Order of two Bloch levels at M in a tetragonal lattice with space group P4̄2m

A particle in the infinite continuum has H = −∇² + V, with

V = −0.8 C₁ − C₂ + 1.5 C₃
C₁ = cos x + cos y
C₂ = cos x cos y cos z
C₃ = sin x sin y sin z

The coordinates are the phases bᵢ·r of the cell's reciprocal basis, so ∇² = ∂x² + ∂y² + 1.5∂z², with energies in units of ħ²b₁²/2m. Reciprocal vectors G = (h, j, l) have integer entries, and |G|² = h² + j² + 1.5l².

At Bloch vector k = (1/2, 1/2, 0), sector A is even under (x, y, z) → (−y, −x, z), and odd under (y, −x, −z). Sector B is even under (−y, −x, z) and (−x, y, −z). Bound their lowest levels, E_A and E_B, and Δ = E_B − E_A.

Bounds are rounded outwards (lower ones down, upper ones up), and each term in a sum's upper bound is rounded up. Percentages, and bounds on Δ for this V, come from the printed numbers.

Term by term V ≥ −(0.8×2 + 1×1 + 1.5×1) = −4.1, and subdividing the cell proves V ≥ v = −2.61.

Sector A has symmetrized waves of kinetic energy 0.5, 2, 2, …, of which eight are needed.

function | kinetic energy t | mean square
f₁ = sin(x/2) sin(y/2) | 0.5 | 1/4
f₂ = sin(x/2) sin(y/2) cos z | 2 | 1/8
f₃ = cos(x/2) cos(y/2) sin z | 2 | 1/8
f₄ = sin(3x/2) sin(y/2) + sin(x/2) sin(3y/2) | 2.5 | 1/2
f₅ = sin(3x/2) sin(y/2) cos z + sin(x/2) sin(3y/2) cos z | 4 | 1/4
f₆ = cos(3x/2) cos(y/2) sin z + cos(x/2) cos(3y/2) sin z | 4 | 1/4
f₇ = sin(3x/2) sin(3y/2) cos z | 6 | 1/8
f₈ = cos(3x/2) cos(3y/2) sin z | 6 | 1/8

C₁f₁ = −f₁ + (1/2) f₄
C₂f₁ = (1/4) f₂ − (1/4) f₅ + (1/4) f₇
C₃f₁ = (1/4) f₃ − (1/4) f₆ + (1/4) f₈
Vf₁ = 0.8 f₁ − 0.25 f₂ + 0.375 f₃ − 0.4 f₄ + 0.25 f₅ − 0.375 f₆ − 0.25 f₇ + 0.375 f₈

So f₁ has energy θ = 0.5 + 0.8 = 1.3, and squared couplings (after normalization) w₂ = 0.25²/2 = 0.03125, w₃ = 0.375²/2 = 0.0703125, w₄ = 0.4²×2 = 0.32, w₅ = 0.25² = 0.0625, w₆ = 0.375² = 0.140625, w₇ = 0.25²/2 = 0.03125 and w₈ = 0.375²/2 = 0.0703125. W = V − v is nonnegative with mean 3.41 in f₁, so Cauchy–Schwarz gives W ≥ |Wf₁⟩⟨Wf₁|/⟨f₁, Wf₁⟩ (Aronszajn). This rank-one term lifts the lowest level of −∇² + v from −2.11 to at least E, for any E between that and the next level, −0.61, at which Σ w/(t + v − E) ≤ 3.41²/(E + 2.11) − 3.41. At E = −0.64 the left side is 0.1015625/0.03 + 0.32/0.53 + 0.203125/2.03 + 0.1015625/4.03 ≤ 3.386 + 0.604 + 0.101 + 0.026 = 4.117 and the right is at least 4.5, so E_A ≥ −0.64. V averages 0.4 in f₄, so f₁ + u f₄ has energy (1.3 − 1.6 u + 5.8 u²)/(1 + 2 u²), and u = 0.22 gives E_A ≤ 1.13.

Sector B starts at t = 0.5, 2, 2, …, of which eight are needed.

function | t | mean square
g₁ = cos(x/2) cos(y/2) | 0.5 | 1/4
g₂ = cos(x/2) cos(y/2) cos z | 2 | 1/8
g₃ = sin(x/2) sin(y/2) sin z | 2 | 1/8
g₄ = cos(3x/2) cos(y/2) + cos(x/2) cos(3y/2) | 2.5 | 1/2
g₅ = cos(3x/2) cos(y/2) cos z + cos(x/2) cos(3y/2) cos z | 4 | 1/4
g₆ = sin(3x/2) sin(y/2) sin z + sin(x/2) sin(3y/2) sin z | 4 | 1/4
g₇ = cos(3x/2) cos(3y/2) cos z | 6 | 1/8
g₈ = sin(3x/2) sin(3y/2) sin z | 6 | 1/8

C₁g₁ = g₁ + (1/2) g₄
C₂g₁ = (1/4) g₂ + (1/4) g₅ + (1/4) g₇
C₃g₁ = (1/4) g₃ + (1/4) g₆ + (1/4) g₈
Vg₁ = −0.8 g₁ − 0.25 g₂ + 0.375 g₃ − 0.4 g₄ − 0.25 g₅ + 0.375 g₆ − 0.25 g₇ + 0.375 g₈

Here θ = 0.5 − 0.8 = −0.3, and w₂ = 0.25²/2 = 0.03125, w₃ = 0.375²/2 = 0.0703125, w₄ = 0.4²×2 = 0.32, w₅ = 0.25² = 0.0625, w₆ = 0.375² = 0.140625, w₇ = 0.25²/2 = 0.03125 and w₈ = 0.375²/2 = 0.0703125. Now W has mean 1.81, and E = −0.9 lies between −2.11 and −0.61. The sum is 0.1015625/0.29 + 0.32/0.79 + 0.203125/2.29 + 0.1015625/4.29 ≤ 0.351 + 0.406 + 0.089 + 0.024 = 0.870, against 1.81²/1.21 − 1.81 ≥ 0.897, so E_B ≥ −0.9. V averages −0.4 in g₄, so g₁ + u g₄ has energy (−0.3 − 1.6 u + 4.2 u²)/(1 + 2 u²), and u = 0.16 gives E_B ≤ −0.42.

So far −2.03 ≤ Δ ≤ 0.22, which leaves the order open. Now let P project on a sector's n functions of least kinetic energy, listed above or not. Ritz's upper bound ignores the rest. Schur's lower bound keeps the couplings to them, but lowers V to −2.61 among them. Aronszajn's lowers W = V + 2.61 ≥ 0 to WP(PWP)⁻¹PW, and also bounds the second level, which Temple's inequality needs.

sector | n | Ritz (upper) | Schur | Aronszajn | Temple | (upper − best lower)/splitting | time
A | 1 | 1.30 | −0.69 | −0.64 | no bound | 154% | 5 ms
A | 3 | 0.98 | −0.46 | −0.28 | no bound | 99.97% | 5 ms
A | 7 | 0.738 | 0.689 | 0.692 | 0.375 | 3.6% | 5 ms
A | 17 | 0.7124 | 0.7054 | 0.7057 | 0.6231 | 0.53% | 7 ms
A | 38 | 0.707272 | 0.707240 | 0.707240 | 0.706340 | 0.0025% | 9 ms
A | 88 | 0.70724377 | 0.70724375 | 0.70724375 | 0.70724286 | 1.6×10⁻⁶% | 20 ms
B | 1 | −0.30 | −1.02 | −0.90 | no bound | 48% | 5 ms
B | 3 | −0.34 | −0.91 | −0.79 | −1.47 | 36% | 5 ms
B | 7 | −0.527 | −0.568 | −0.565 | −0.639 | 3.0% | 5 ms
B | 17 | −0.5515 | −0.5536 | −0.5535 | −0.5624 | 0.16% | 6 ms
B | 38 | −0.553098 | −0.553118 | −0.553117 | −0.553298 | 0.0015% | 8 ms

Hence −1.26036077 ≤ Δ ≤ −1.26034175, and B is lower. Among all the levels at this k (uncertified), E_A is band 4 and E_B is band 1.

First-order perturbation theory gives Δ = −1.6. Second order gives 1.3 − 0.1015625/1.5 − 0.32/2 − 0.203125/3.5 − 0.1015625/5.5 ≈ 0.9958 for A, which is provably too high, by about 23% of |Δ|. For B it gives −0.3 − 0.1015625/1.5 − 0.32/2 − 0.203125/3.5 − 0.1015625/5.5 ≈ −0.6042, which is provably too low, by about 4.1% of |Δ|.

With λV in place of V, second order predicts Δ ≈ −1.6 λ.

λ | predicted | certified Δ
−1 | 1.60 | [1.26, 1.27]
0.25 | −0.400 | [−0.398, −0.397]
0.5 | −0.800 | [−0.773, −0.772]
1 | −1.60 | [−1.27, −1.26]
2 | −3.20 | [−1.52, −1.51]
4 | −6.40 | [−2.11, −2.10]